Two-dimensional O⁶⁺ with a screening length of 0.1: a lower bound from the local energy, built term by term

Electrons 1 and 2 move in the xy plane around a fixed nucleus of charge 8. Their distances from it are a and b, and from each other u, and ∇ acts on the coordinates of both. A plasma screens each interaction over a length of 0.1. E is the ground-state energy. In atomic units
  H = −∇²/2 + V, with V = −8 exp(−10a)/a − 8 exp(−10b)/b + exp(−10u)/u.
A large variational calculation gives E ≈ −125.077 (computed). The task is to prove a lower bound without a basis set.

For x ≥ 0, 1 − 2x/(2 + x) ≤ exp(−x) ≤ 1 − 12x/(12 + 6x + x²). So for lower bounds V may be replaced by the smaller, rational
  V = −8/a − 8/b + 1/u − 2/(0.2 + u) + 48/(5(0.12 + 0.6a + a²)) + 48/(5(0.12 + 0.6b + b²)).
The configurations are |a − b| ≤ u ≤ a + b. The cosines of the triangle's angles at 1, 2 and the nucleus are c₁ = (a² + u² − b²)/(2au), c₂ = (b² + u² − a²)/(2bu) and c = (a² + b² − u²)/(2ab). The lowest state is unique and has no nodes, so it is a function of a, b and u that is symmetric in a and b. With Δ = ∇²,
  |∇a|² = 1, |∇b|² = 1, |∇u|² = 2, ∇a·∇b = 0, ∇a·∇u = c₁, ∇b·∇u = c₂, Δa = 1/a, Δb = 1/b, Δu = 2/u.

The local energy of φ = exp(−S) is
  W = Hφ/φ = V + ΔS/2 − |∇S|²/2.
For any state ψ of this form, integration by parts gives ⟨ψ|H − W|ψ⟩ = ∫|∇ψ − ψ∇φ/φ|²/2 ≥ 0, so E ≥ inf W (Barta's inequality). Here S must be finite inside the region. It may have cusps, but no kink across a surface, which would add a delta function to W. W is concave in the coefficients of S, so optimizing them is a convex problem with one constraint for each configuration, and only a few constraints are active. Adding a multiple of f to S changes W at the rate Δf/2 − ∇S·∇f. It can raise the best bound by at most its coefficient times the sum of these rates, weighted by the active constraints' Lagrange multipliers. Limits are for ε → 0⁺. Where W diverges, the constraint is that its leading coefficient is not negative, and the rates are those of that coefficient. The rates use the printed coefficients. Multipliers and optimized values are only computed. The multipliers add up to 1, apart from those where W diverges, and negligible ones are left out. “Proved” means that W ≥ the bound, with its denominators cleared, was verified rigorously for all configurations by Bernstein subdivision. Proved bounds are rounded down, and the gaps and their percentages come from the bounds and E as printed.

Start with S = α(a + b) + βu, for which
  W = (α − 16)/(2a) + (α − 16)/(2b) + (β + 1)/u − α² − β² − αβc₁ − αβc₂ − 2/(0.2 + u) + 48/(5(0.12 + 0.6a + a²)) + 48/(5(0.12 + 0.6b + b²)).
With β = 0.03 and α = 16, E ≥ −257 is proved, which leaves a gap of 130 to the computed E.
At the optimum, the active constraints are:
  (1) a = 1/ε + 0.4, b = 1/ε + 0.1, u = 0.5 (both far away, in the same direction from the nucleus): W → −α² − β² + 2β − 6/7, multiplier 0.94
  (2) a = 80, b = 80, u = 160 (in line on opposite sides of the nucleus): multiplier 0.06
  (3) a = 0.1 + ε, b = ε, u = 0.1 (electron 2 at the nucleus, in line on the same side of the nucleus): εW → α/2 − 8, multiplier 64
Constraint (1) lies on a = 1/ε + 0.5u + 0.5ℓ, b = 1/ε + 0.5u − 0.5ℓ for some ℓ, where
  W → −β²(u² − ℓ²)/u² + (β + 1)/u − 2/(0.2 + u) − (α + βℓ/u)²/2 − (α − βℓ/u)²/2.

Each new term comes from a scan of simple ones, with constants sized from the variational wave function. Every candidate in turn is added, with all the coefficients roughly optimized, and one is picked by how much of the gap it closes, with a penalty for a long Δf. The other candidates shown are sampled afterwards, favouring those that gain, but leaving out any that beat it or nearly tie. Pairs of the candidates shown are tried too, though some may be skipped. A pair is kept only if it looks clearly better than those tried that include the term picked and have no tiny coefficient. The search also tries dropping a term that it added earlier, or changing any constant in it. These tries are reported only when they are adopted.

Round 1. About 120 candidates are tried for a term γf, including these:
  f = a²/(0.2 + a) + b²/(0.2 + b), Δf = 4/(0.2 + a) − 5a/(0.2 + a)² + 2a²/(0.2 + a)³ + 4/(0.2 + b) − 5b/(0.2 + b)² + 2b²/(0.2 + b)³.
  f = b²/(a + u) + a²/(b + u), Δf = 4/(a + u) − b²/(a(a + u)²) − 2b²/(u(a + u)²) − 4bc₂/(a + u)² + 2b²(3 + 2c₁)/(a + u)³ + 4/(b + u) − a²/(b(b + u)²) − 2a²/(u(b + u)²) − 4ac₁/(b + u)² + 2a²(3 + 2c₂)/(b + u)³.
  f = ln(0.1 + a + b − u), Δf = 1/(a(0.1 + a + b − u)) + 1/(b(0.1 + a + b − u)) − 2/(u(0.1 + a + b − u)) − 2(2 − c₁ − c₂)/(0.1 + a + b − u)².
  f = ln(0.1 + a² + b² + u²), Δf = 80(2 + 15a² + 15b²)/(1 + 10a² + 10b² + 10u²)².
  f = (a − u)²/(0.05 + a + u) + (b − u)²/(0.05 + b + u).
  f = b(a − u)/(0.05 + a + u) + a(b − u)/(0.05 + b + u).
With all the coefficients optimized again:
  f | rates at (1), (2), (3) | weighted sum | best γ | bound
  a²/(0.2 + a) + b²/(0.2 + b) | −32, −32, 0 | −32 | −5.7 | −143
  b²/(a + u) + a²/(b + u) | −36, −11, −0.5 | −67 | −0.19 | −249
  ln(0.1 + a + b − u) | 0, 0.063, 5 | 320 | 0.16 | −225
  ln(0.1 + a² + b² + u²) | 0, −0.40, 0 | −0.024 | no gain (meaning under about 1% of what is left to gain)
  (a − u)²/(0.05 + a + u) + (b − u)²/(0.05 + b + u) | −44, −11, −0.89 | −99 | no gain
  b(a − u)/(0.05 + a + u) + a(b − u)/(0.05 + b + u) | −40, 11, 0.56 | −1.1 | no gain
Keep a²/(0.2 + a) + b²/(0.2 + b), so that S = α(a + b) + βu + γ(a²/(0.2 + a) + b²/(0.2 + b)).
With γ = −5.7, β = −0.3 and α = 16.9, E ≥ −143.2 is proved, which leaves a gap of 18.
At the optimum, the active constraints are:
  (1) a = 2.722, b = 0.022, u = 2.7 (in line on the same side of the nucleus): multiplier 0.591
  (2) a = 0.028, b = 0.028, u = 0.052 (136° apart as seen from the nucleus): multiplier 0.4
  (3) a = 0.07, b = 0.02, u = 0.05 (in line on the same side of the nucleus): multiplier 0.009
Constraint (2) lies on a = b, where
  W = −β²(4b² − u²)/(4b²) + (α − 16)/b + (β + 1)/u + 4γ/(0.2 + b) − 5γb/(0.2 + b)² + 2γb²/(0.2 + b)³ − 2/(0.2 + u) + 96/(5(0.12 + 0.6b + b²)) − (α + 0.5βu/b + 2γb/(0.2 + b) − γb²/(0.2 + b)²)².

Round 2. About 110 candidates are tried for a term δf, including these:
  f = 1/(0.2 + a + u) + 1/(0.2 + b + u), Δf = −1/(a(0.2 + a + u)²) − 2/(u(0.2 + a + u)²) + 2(3 + 2c₁)/(0.2 + a + u)³ − 1/(b(0.2 + b + u)²) − 2/(u(0.2 + b + u)²) + 2(3 + 2c₂)/(0.2 + b + u)³.
  f = 1/(0.05 + a + u) + 1/(0.05 + b + u), Δf = −1/(a(0.05 + a + u)²) − 2/(u(0.05 + a + u)²) + 2(3 + 2c₁)/(0.05 + a + u)³ − 1/(b(0.05 + b + u)²) − 2/(u(0.05 + b + u)²) + 2(3 + 2c₂)/(0.05 + b + u)³.
  f = a²/(0.1 + a) + b²/(0.1 + b), Δf = 4/(0.1 + a) − 5a/(0.1 + a)² + 2a²/(0.1 + a)³ + 4/(0.1 + b) − 5b/(0.1 + b)² + 2b²/(0.1 + b)³.
  f = b²/(0.5 + a + u) + a²/(0.5 + b + u).
With all the coefficients optimized again:
  f | rates at (1), (2), (3) | weighted sum | best δ | bound
  1/(0.2 + a + u) + 1/(0.2 + b + u) | −1.2, 610, −370 | 240 | 0.012 | −140.1
  1/(0.05 + a + u) + 1/(0.05 + b + u) | −1.3, 5200, −1100 | 2100 | 0.0010 | −141.0
  a²/(0.1 + a) + b²/(0.1 + b) | −3.1, 12, 6.0 | 3.0 | 3.7 | −133.4
  b²/(0.5 + a + u) + a²/(0.5 + b + u) | −27, 3.7, 1.5 | −14 | −0.40 | −138.3
Keep a²/(0.1 + a) + b²/(0.1 + b), so that S = α(a + b) + βu + γ(a²/(0.2 + a) + b²/(0.2 + b)) + δ(a²/(0.1 + a) + b²/(0.1 + b)).
With δ = 3.7, γ = −8.7, β = −0.22 and α = 16, E ≥ −133.5 is proved, which leaves a gap of 8.4.
At the optimum, the active constraints are:
  (1) a = 0.109, b = 0.025, u = 0.084 (in line on the same side of the nucleus): multiplier 0.44
  (2) a = 0.047, b = 0.047, u = 0.09 (146° apart as seen from the nucleus): multiplier 0.4
  (3) a = 2.233, b = 0.033, u = 2.2 (in line on the same side of the nucleus): multiplier 0.16
  (4) a = 0.1 + ε, b = ε, u = 0.1 (electron 2 at the nucleus, in line on the same side of the nucleus): εW → α/2 − 8, multiplier 15

Round 3. About 110 candidates are tried for a term ηf, including these:
  f = ln(0.01 + a²) + ln(0.01 + b²), Δf = 4/(0.01 + a²) − 4a²/(0.01 + a²)² + 4/(0.01 + b²) − 4b²/(0.01 + b²)².
  f = ln(0.03 + u), Δf = 2/(u(0.03 + u)) − 2/(0.03 + u)².
  f = u²/(0.1 + u), Δf = 8/(0.1 + u) − 10u/(0.1 + u)² + 4u²/(0.1 + u)³.
  f = ln(1/500 + (a − u)²) + ln(1/500 + (b − u)²).
  f = (a − b)²/(0.5 + a + b), Δf = 2(a − b)/(a(0.5 + a + b)) − 2(a − b)/(b(0.5 + a + b)) + 4/(0.5 + a + b) − (a − b)²/(a(0.5 + a + b)²) − (a − b)²/(b(0.5 + a + b)²) + 4(a − b)²/(0.5 + a + b)³.
  f = u²/(0.5 + a + b)², Δf = 8/(0.5 + a + b)² − 2u²/(a(0.5 + a + b)³) − 2u²/(b(0.5 + a + b)³) − 8u(c₁ + c₂)/(0.5 + a + b)³ + 12u²/(0.5 + a + b)⁴.
  f = ab/(0.5 + a + b)², Δf = a/(b(0.5 + a + b)²) + b/(a(0.5 + a + b)²) − 6a/(0.5 + a + b)³ − 6b/(0.5 + a + b)³ + 12ab/(0.5 + a + b)⁴.
With all the coefficients optimized again:
  f | rates at (1), (2), (3), (4) | weighted sum | best η | bound
  ln(0.01 + a²) + ln(0.01 + b²) | 9.7, 41, 60, 0 | 30 | 0.044 | −132.7
  ln(0.03 + u) | 46, −210, 2.1, 0 | −63 | −0.030 | −131.7
  u²/(0.1 + u) | 13, −9.5, 5.2, 0 | 2.8 | 1.0 | −131.2
  ln(1/500 + (a − u)²) + ln(1/500 + (b − u)²) | −280, −560, −240, −8.3 | −510 | −0.00061 | −133.3
  (a − b)²/(0.5 + a + b) | −0.22, 3.4, −8.1, −0.18 | −2.7 | no gain
  u²/(0.5 + a + b)² | 11, −5.3, 8.8, −0.046 | 3.4 | no gain
  ab/(0.5 + a + b)² | −0.25, −1.7, −0.29, 0.14 | 1.3 | no gain
Keep u²/(0.1 + u), so that S = α(a + b) + βu + γ(a²/(0.2 + a) + b²/(0.2 + b)) + δ(a²/(0.1 + a) + b²/(0.1 + b)) + ηu²/(0.1 + u).
With η = 1, δ = 3.8, γ = −9, β = −0.98 and α = 16, E ≥ −131.4 is proved, which leaves a gap of 6.3.

So far, S = 16(a + b) − 0.98u − 9(a²/(0.2 + a) + b²/(0.2 + b)) + 3.8(a²/(0.1 + a) + b²/(0.1 + b)) + u²/(0.1 + u)
gives E ≥ −131.4. The gap is 4.8% of the first one. Optimized, all the terms give −131.2, and leaving out one that was added earlier would give:
  without a²/(0.2 + a) + b²/(0.2 + b): −160
  without a²/(0.1 + a) + b²/(0.1 + b): −139.6

The search went further. Those steps are left out, as each gained little or was not proved, but they did lead to a better bound. The best one proved is E ≥ −129.9, which leaves a gap of 4.8, and comes from
  S = 15.85(a + b) − 1.32u − 9.4(a²/(0.2 + a) + b²/(0.2 + b)) + 4.2(a²/(0.1 + a) + b²/(0.1 + b)) + 1.26u²/(0.1 + u) + 0.005(ln(0.03 + a − b + u) + ln(0.03 − a + b + u)) − 0.0004/(0.05 + a + b).